The order of the low levels of LiHe₂⁵⁺ (line, R = 0.6 bohr)

Two electrons move in the continuum around fixed nuclei: Li, He(1) and He(2) lie on a line in that order, with spacing R, where R = 0.6. In atomic units Ĥ = h₁ + h₂ + 1/r₁₂, with h = −∇²/2 − 3/r_Li − 2/r_He(1) − 2/r_He(2). Energies omit the nuclear repulsion, 4/0.6 + 6/0.6 + 6/1.2 ≈ 21.667. The point group is C∞v, of whose rotations about the z axis only multiples of 45° are used to sort the states. Levels are numbered 1¹Σ⁺, 2¹Σ⁺, … in each sector. How much of their order can be proved?

Bounds are rounded outwards (lower ones down, upper ones up). Gaps come from the printed numbers.

The states of h below −1.17 are counted by the eigenvalues above 1 of its Birman–Schwinger kernel. Expanding that in 1950 Sturmians, with a bound on the rest, shows that eigenvalue number 31 is at most 0.969, so there are only 30: 10×σ + 6×π + 3×δ + φ. Gaussian orbitals |i⟩ approximate those, and 3×σ + 2×π more allow for correlation. Bounds on their residuals prove h ≥ Σ eᵢ|i⟩⟨i| − 1.17(1 − P), where P projects on all 37. These are the main ones used below, with their radius about the centre of charge, their mean inverse distance from each kind of centre (which shows where they sit) and their e:

orbital | √⟨r²⟩ | ⟨1/r_Li⟩ | ⟨1/r_He(1)⟩ | ⟨1/r_He(2)⟩ | e
1σ | 0.579 | 2.55 | 2.41 | 1.28 | −10.245
2σ | 0.799 | 1.84 | 1.70 | 2.02 | −7.155
1π | 1.06 | 1.10 | 1.20 | 0.96 | −4.552
3σ | 1.31 | 1.05 | 1.38 | 1.10 | −4.042
4σ | 1.4 | 1.07 | 0.91 | 1.01 | −3.322
5σ | 1.9 | 0.75 | 0.71 | 0.75 | −2.806

Without repulsion a configuration has its bare energy, the sum of its e. A state with an electron outside P is only known to lie above −10.245 − 1.17 = −11.415, a ceiling on every bound from these orbitals. Bazley's projection restores part of the repulsion: by Cauchy–Schwarz, 1/r₁₂ is at least the operator that is (Q r₁₂ Q)⁻¹ on a set Q of configurations and 0 elsewhere, so that replacement lowers every level. Here Q holds all 1369 products, and the true Ĥ in the same space gives upper bounds (30 s). Each gap is relative to the level's distance below the one-electron ion at −10.241.

level | leading configuration (uncertified) | its bare energy | lower | upper | gap
1¹Σ⁺ | (1σ)² 98% | −10.245 − 10.245 = −20.490 | −18.839 | −18.721 | 1.4%
1³Σ⁺ | 1σ 2σ over 99% | −10.245 − 7.155 = −17.400 | −16.378 | −16.353 | 0.41%
2¹Σ⁺ | 1σ 2σ 97% | −10.245 − 7.155 = −17.400 | −15.844 | −15.697 | 2.7%
1³Π | 1σ 1π 98% | −10.245 − 4.552 = −14.797 | −13.858 | −13.830 | 0.78%
1¹Π | 1σ 1π 96% | −10.245 − 4.552 = −14.797 | −13.718 | −13.647 | 2.1%
2³Σ⁺ | 1σ 3σ 96% | −10.245 − 4.042 = −14.287 | −13.452 | −13.427 | 0.78%
3¹Σ⁺ | 1σ 3σ 84% | −10.245 − 4.042 = −14.287 | −13.323 | −13.243 | 2.7%
4¹Σ⁺ | (2σ)² 66% | −7.155 − 7.155 = −14.310 | −13.081 | −13.013 | 2.5%
3³Σ⁺ | 1σ 4σ 96% | −10.245 − 3.322 = −13.567 | −12.788 | −12.748 | 1.6%
5¹Σ⁺ | 1σ 4σ 66% | −10.245 − 3.322 = −13.567 | −12.666 | −12.528 | 6.0%
4³Σ⁺ | 1σ 5σ 97% | −10.245 − 2.806 = −13.051 | −12.447 | −12.425 | 1.0%

The same calculation puts every other level at −12.410 or above, so exactly 5·1 + 1·2 + 4·3 + 1·6 = 25 states lie lower, counting each level's spin and spatial degeneracy. The proved order is 1¹Σ⁺ < 1³Σ⁺ < 2¹Σ⁺ < 1³Π < 1¹Π < 2³Σ⁺ < 3¹Σ⁺ < 4¹Σ⁺ < 3³Σ⁺ < 5¹Σ⁺ < 4³Σ⁺. Repulsion puts 3¹Σ⁺ below 4¹Σ⁺, although 1σ 3σ starts 0.023 above (2σ)².

Separate Temple–Lehmann bounds with correlated Gaussians narrow 1¹Σ⁺ to [−18.7291223, −18.7290749], 1³Σ⁺ to [−16.355364, −16.355262], 2¹Σ⁺ to [−15.71148, −15.71105] and 1³Π to [−13.833461, −13.832737].

Where one configuration makes up at least half of both a triplet and a singlet of the same symmetry, the best of these enclosures test Hund's rule. The means are those of the pure configuration in each spin:

configuration | levels | ⟨r₁₂⟩ | ⟨1/r₁₂⟩ | singlet − triplet | lower level
1σ 2σ | 1³Σ⁺, 2¹Σ⁺ | 1.08, 0.762 | 1.06, 1.80 | [0.643782, 0.644314] | triplet
1σ 1π | 1³Π, 1¹Π | 1.18, 1.05 | 0.996, 1.24 | [0.114737, 0.186461] | triplet
1σ 3σ | 2³Σ⁺, 3¹Σ⁺ | 1.34, 1.28 | 0.897, 1.18 | [0.104, 0.209] | triplet
1σ 4σ | 3³Σ⁺, 5¹Σ⁺ | 1.42, 1.41 | 0.836, 0.960 | [0.082, 0.260] | triplet